Certified bond orders and spin correlations of a C₁₀H₁₀ hydrocarbon with one square in the Pariser–Parr–Pople model

The molecule is C₁₀H₁₀, with the SMILES C=CC(C=C)=CC1=CC=C1. Its 10 carbons, numbered in that order, have one π orbital each, and the 10 bonds are 1–2–3–4–5, 6–7–8–9–10, 3–6 and 7–10. The Hamiltonian is H = −t Σ hᵢⱼ + U Σ nᵢ↑nᵢ↓ + Σ Vᵢⱼ(nᵢ − 1)(nⱼ − 1), where hᵢⱼ = Σσ (c†ᵢσ cⱼσ + h.c.) hops along a bond. Here t = 2.4 eV and U = 8 eV. The geometry is idealized as flat, with bonds of 1.4 Å, regular rings, radial bonds from the rings and 120° angles in the chains; 1–2–3–4, 6–3–4–5, 2–3–6–7 and 3–6–7–10 are trans. The last sum has each pair of atoms once. At r Å apart, Vᵢⱼ is the screened form U/(2√(1 + 0.6117r²)) rounded to 0.01 eV, which at the shortest distances gives 2.70 eV at 1.40 Å, 2.17 eV at 1.98 Å and 1.87 eV at 2.42 Å.

Consider the lowest state of this finite lattice model with 10 π electrons and total spin S = Sᶻ = 0, or the equal mixture if there are several. We bound its expectation values of 12 local operators X, such as h₁₂, n₁₀↑n₁₀↓ and S₄·S₅. A bond's order is ⟨hᵢⱼ⟩/2.

Bounds are rounded outwards (lower ones down, upper ones up, after a tiny safety margin that can shift even round values). Ratios and percentages come from the printed numbers.

The Hückel levels are ±5.367, ±4.435, ±2.400, ±1.837 and 0 (twice) eV, so 10 free electrons leave an open shell, with two in the two orbitals at 0 eV. A Lanczos vector of spin 0 over 63,504 determinants shows that the lowest singlet has ⟨H⟩ ≤ −17.9600 eV, against −16.3092 eV for the best determinant found, a correlation energy of 1.6508 eV. So that singlet's ⟨X⟩ lies between the least and greatest values over all moments that obey its ceiling on ⟨H⟩, make ⟨A†B⟩ a positive semidefinite matrix, and have ⟨A†Z⟩ = 0 for Z = Σnᵢ − 10 and the total Sᶻ and S⁺. They are also invariant under spin rotations and particle–hole conjugation. A and B run over 1, cᵢσ, nᵢ, nᵢ↑nᵢ↓, cᵢ↑cᵢ↓ and the spins Sᵢ and the families below, together with adjoints, spin-rotated images and i ↔ j.

level | added | moments | ⟨H⟩ ≥ | room under the ceiling | room/correlation energy | seconds for all X
1 | nᵢ↓cᵢ↑ on the 10 atoms | 280 | −20.3794 | 2.4194 | 147% | 3.3
2 | c†ᵢσ cⱼσ′ and cᵢσ cⱼσ′ on the 10 bonds | 588 | −19.6087 | 1.6487 | 100% | 9.5
3 | Sᶻᵢcⱼ↑ + S⁻ᵢcⱼ↓ on the 10 bonds; nᵢcⱼ↑ on the 10 bonds; c†ⱼ↓cᵢ↑cᵢ↓ on the 10 bonds | 1662 | −18.4171 | 0.4571 | 28% | 87
4 | stationarity conditions, ⟨[H, A†B]⟩ = 0, true of any eigenstate, for A and B of the form cᵢ↑ or nᵢ↓cᵢ↑ | 1752 | −18.4171 | 0.4571 | 28% | 110

Each end of each interval on ⟨X⟩ has its own verified certificate.

X | level 1 | level 2 | level 3 | level 4 | trial state
h₁₂ | [−0.05, 2.01] | [0.22, 2.00] | [0.864, 1.899] | [0.864, 1.899] | 1.558
h₂₃ | [−0.42, 1.87] | [−0.19, 1.78] | [0.290, 1.437] | [0.290, 1.437] | 0.831
h₃₄ | [−0.42, 1.87] | [−0.19, 1.78] | [0.290, 1.436] | [0.290, 1.436] | 0.830
h₃₆ | [−0.37, 1.92] | [−0.02, 1.86] | [0.538, 1.614] | [0.538, 1.614] | 1.158
h₄₅ | [−0.06, 2.01] | [0.22, 2.00] | [0.863, 1.899] | [0.863, 1.899] | 1.558
h₇,₁₀ | [−0.77, 1.94] | [−0.41, 1.81] | [0.035, 1.491] | [0.035, 1.491] | 0.776
h₁₂ − h₇,₁₀ | [−1.28, 2.51] | [−0.92, 2.11] | [−0.203, 1.617] | [−0.203, 1.617] | 0.782
n₃↑n₃↓ | [0.01, 0.44] | [0.02, 0.39] | [0.088, 0.269] | [0.088, 0.269] | 0.169
n₁₀↑n₁₀↓ | [0.00, 0.46] | [0.00, 0.39] | [0.039, 0.214] | [0.039, 0.214] | 0.109
S₃·S₄ | [−0.71, 0.71] | [−0.60, 0.26] | [−0.400, 0.063] | [−0.400, 0.063] | −0.129
S₄·S₅ | [−0.74, 0.74] | [−0.71, 0.14] | [−0.607, −0.174] | [−0.607, −0.174] | −0.445
S₈·S₁₀ | [−0.73, 0.73] | [−0.55, 0.59] | [−0.347, 0.468] | [−0.347, 0.468] | 0.148

No level proves that bond 1–2 has a higher order than 7–10 or that the spins on atoms 8 and 10 are ferromagnetically correlated, as in the trial state. Subtracting level 4's intervals of h₁₂ and h₇,₁₀ would give [−0.627, 1.864], 1.37 times as wide as bounding the difference itself. Stationarity narrows no interval at these digits.

A worse trial state raises the ceiling. At level 3 the interval for h₇,₁₀ then grows like this:

ceiling raised by | room | interval | width/√room
0 | 0.4571 | [0.035, 1.491] | 2.2
0.5 | 0.9571 | [−0.275, 1.725] | 2.0
1 | 1.4571 | [−0.503, 1.863] | 2.0
7 | 7.4571 | [−1.743, 2.001] | 1.4

From the first row to the third, the width goes as the room to the power 0.42.